Stability against breakup of charges (−1, −1, +4, −2) of masses (5, 3, 1.5, 1)

Four point charges move in continuous three-dimensional space, with H = Σ pᵢ²/2mᵢ + Σᵢ<ⱼ qᵢqⱼ/rᵢⱼ and ħ = 1. Particles 1 to 4 have charges −1, −1, +4, −2 and masses 5, 3, 1.5, 1. E is the bottom of the spectrum, at zero total momentum. Labels such as 13 name groups of particles. Is there a bound state, and by how much?

All bounds are rounded outwards (lower ones down, upper ones up). Percentages come from the printed numbers and, except the first trial function's, are rounded down.

By the HVZ theorem the continuum starts at the lowest breakup into two fragments. A trial energy proves binding only against lower bounds on those. A fragment with no attraction counts as 0, and a pair with attraction −g/r and ν = 1/mᵢ + 1/mⱼ has −g²/(2ν). Triples are bounded below by a verified local energy (Barta) or by their pairs. Upper bounds come from Gaussians or from their own breakups. Rounded outwards:
13: g = 4, ν = 13/15, energy [−9.2308, −9.2307]
23: g = 4, ν = 1, energy −8
34: g = 8, ν = 5/3, energy −19.2
123: [−16.1279, −16.1063], at least 74% below its pair 13
134: [−23.7959, −23.7416], at least 23% below its pair 34
234: [−22.7992, −22.7598], at least 18% below its pair 34

The breakups are:
fragments | their charges | energy
134 + 2 | +1, −1 | [−23.7959, −23.7416]
234 + 1 | +1, −1 | [−22.7992, −22.7598]
12 + 34 | −2, +2 | −19.2
123 + 4 | +2, −2 | [−16.1279, −16.1063]
13 + 24 | +3, −3 | [−9.2308, −9.2307]
14 + 23 | −3, +3 | −8
124 + 3 | −4, +4 | 0
The lowest is 134 + 2. If the lowest breakup has oppositely charged fragments, their 1/r tail binds them. Here every breakup is of that type. So the system is bound whatever a trial function gives.

A first trial function is exp(−Σ aᵢⱼrᵢⱼ²), with a₁₃ = 3.1, a₂₃ = 0.71, a₃₄ = 5.7 and the rest zero. Its kinetic energy is (3/2)Σaν ≈ (3/2)(3.1 × 13/15 + 0.71 × 1 + 5.7 × 5/3) ≈ 19.35. Each ⟨1/r⟩ is √(8/(πΩ)), where Ω is the pair's resistance in a network of conductances aᵢⱼ: Ω₁₂ = 1.731, Ω₁₃ = 0.3226, Ω₁₄ = 0.4980, Ω₂₃ = 1.408, Ω₂₄ = 1.584, Ω₃₄ = 0.1754. The potential energy is 1.213 − 4 × 2.810 + 2 × 2.261 − 4 × 1.345 + 2 × 1.268 − 8 × 3.810 ≈ −38.83. The total, about −19.48, is 18% short of −23.7959.

Sums of such Gaussians, with every aᵢⱼ locally optimized as a random search adds terms, under a growing cap on their widths, give in ball arithmetic the upper bounds U. Margins are relative, and rounded down.
Gaussians | U | margin below −23.7959 | below −23.7416 (no proof) | seconds
1 | −20.56 | −13.6% | −13.5% | 0.02
3 | −23.88 | 0.353% | 0.582% | 0.06
8 | −25.25 | 6.11% | 6.35% | 0.2
20 | −25.6167 | 7.65% | 7.89% | 0.7
60 | −25.7145 | 8.06% | 8.30% | 2.8
200 | −25.7227 | 8.09% | 8.34% | 12

U first passes −23.7959 with three Gaussians. The system is bound, by at least 1.92. A separate splitting of H into triples gives E ≥ −26.374, so the binding energy is at most 2.64.

In the last trial state (⟨1/r⟩ is rounded so as to raise the energy, and ⟨r⟩ is uncertified):
pairs | qᵢqⱼ | ⟨1/r⟩ | ⟨r⟩ | ⟨r⟩ of the pair alone
12 | +1 | 2.4684 | 0.549 | –
13 | −4 | 4.1311 | 0.372 | 0.325
14 | +2 | 2.6927 | 0.496 | –
23 | −4 | 3.2161 | 0.485 | 0.375
24 | +2 | 2.2722 | 0.594 | –
34 | −8 | 4.3067 | 0.358 | 0.313